Quantum bond vibrations in an acyclic C₁₄H₁₆ skeleton

In a Su–Schrieffer–Heeger model without Coulomb terms, 14 π electrons in all, each of spin ½, move on 14 carbon atoms, bonded along 1–2–3–4–5–6–7–8–9–10, 4–13–14, 7–11–12. The one-electron matrix h has −t on each of the 13 bonds, and each t is the coordinate of its own untruncated oscillator, with the potential (t − 1)²/κ and the quantum ω. In units of an unstrained bond's hopping, κ = 1 and ω = 0.1. Enclose the ground energy E, counted from the free oscillators' zero-point energy.

Bounds are rounded outwards (lower ones down, upper ones up), and both terms of a bond's energy are rounded so as to lower it. The tables' gaps come from the printed numbers.

At t = 1, det(x + h) = (x − 1)(x + 1)(x⁶ − 6x⁴ + x³ + 8x² − 2x − 1)(x⁶ − 6x⁴ − x³ + 8x² + 2x − 1). The occupied Hückel levels are −2.134, −1.909, −1.346, −1.270, −1.000, −0.559, −0.257, which before rounding give −16.949. A Lewis structure that doubles 1–2, 3–4, 5–6, 7–8, 9–10, 11–12, 13–14, at t = 2, gives E ≤ −7·3 = −21.

At any geometry the electrons' energy is at least −tr|X|, with X = h − μ, and tr|X| ≤ tr(A + XA⁻¹X)/2 for every matrix A > 0. That is quadratic in the t's, so H lies above a set of softened harmonic oscillators. For μ = 0 and a diagonal A, each atom adds −A/2. A bond gains −ct², with c the mean of 1/A on its two atoms, and its ground energy is −c/(1 − κc) + (ω/2)(√(1 − κc) − 1).
A = 2.4, as in McClelland's bound, gives E ≥ −14·1.2 − 13(0.7143 + 0.0119) = −26.2406. Better, take A = 1.9 on the four atoms with one bond, 2.4 on the eight atoms with two bonds and 2.8 on the two atoms with three bonds:
four bonds of type 1–2: c = 215/456, 1 − κc = 241/456, energy −0.8922 − 0.0137
three bonds of type 2–2: c = 5/12, 1 − κc = 7/12, energy −0.7143 − 0.0119
six bonds of type 2–3: c = 65/168, 1 − κc = 103/168, energy −0.6311 − 0.0109
So E ≥ −(4·1.9 + 8·2.4 + 2·2.8)/2 − 4·0.9059 − 3·0.7262 − 6·0.642 = −25.8542.

From above, relaxing the bonds to t = 1 + κp, with p the bond order, moves the levels to −3.36, −3.03, −2.28, −2.19, −1.92, −1.20, −0.73, at an elastic cost of 6.325. From the unrounded levels, that determinant gives E ≤ −23.079, and mixing in states with one phonon and one electron–hole pair gives E ≤ −23.121 (20 ms). The unrounded levels' HOMO–LUMO gap goes from 0.514 to 1.468. The tables give upper minus lower bound relative to the upper bound's gain over Hückel, here 6.172. The choice A = |X|, with μ at the Fermi level, makes the inequality exact at one geometry. At the relaxed one its diagonal is 1.77, 2.30, 2.01, 2.42, 2.12, 2.12, 2.42, 2.01, 2.30, 1.77, 2.26, 1.83, 2.26, 1.83. The first two rows are worked above, and each later bound is a separate certificate with a full matrix A.
A | E ≥ | gap
a number | −26.2406 | 51%
by number of bonds | −25.8542 | 44%
|X| with every t ≈ 1.64 | no bound: the oscillators are unstable | undefined
|X| at the relaxed geometry | −23.324 | 3.3%
optimized (7 ms) | −23.320 | 3.2%

At the relaxed geometry the comparison potential touches the true one and is convex, so for classical nuclei that geometry is the global minimum (to 10⁻⁶ in energy). The optimized A leaves frequencies of 0.44, 0.46, 0.50, 0.54, 0.57, 0.60, 0.63, 0.70, 0.74, 0.75, 0.75, 0.78, 0.79 times ω. Against the determinant it loses 0.241, 1.3% of that in the potential's minimum and 98.7% in zero-point energy, while the phonon admixture gains 0.042. Uncertified:
bonds | Hückel p | relaxed t | mean t in the lower bound
1–2, 9–10 | 0.85 | 1.92 | 1.90
2–3, 8–9 | 0.52 | 1.38 | 1.40
3–4, 7–8 | 0.68 | 1.81 | 1.78
4–5, 6–7 | 0.48 | 1.37 | 1.39
4–13, 7–11 | 0.43 | 1.33 | 1.33
5–6 | 0.77 | 1.86 | 1.84
11–12, 13–14 | 0.90 | 1.94 | 1.93

one change | range of relaxed t | E ≥, relaxed A | E ≥, optimized A | E ≤ | gap
ω = 0.03 | as above | −23.153 | −23.153 | −23.092 | 0.99%
ω = 0.3 | as above | −23.811 | −23.783 | −23.197 | 9.4%
ω = 0.5 | as above | −24.298 | −24.225 | −23.264 | 15%
ω = 1 | as above | −25.517 | −25.260 | −23.401 | 29%
κ = 0.1 | 1.04 to 1.09 | −17.582 | −17.582 | −17.551 | 5.1%
κ = 0.2 | 1.08 to 1.18 | −18.215 | −18.214 | −18.156 | 4.8%
κ = 0.3 | 1.12 to 1.27 | −18.848 | −18.847 | −18.764 | 4.6%
κ = 1.2 | 1.37 to 2.14 | −24.620 | −24.617 | −24.397 | 3.0%
κ = 1.5 | 1.43 to 2.43 | −26.582 | −26.579 | −26.333 | 2.6%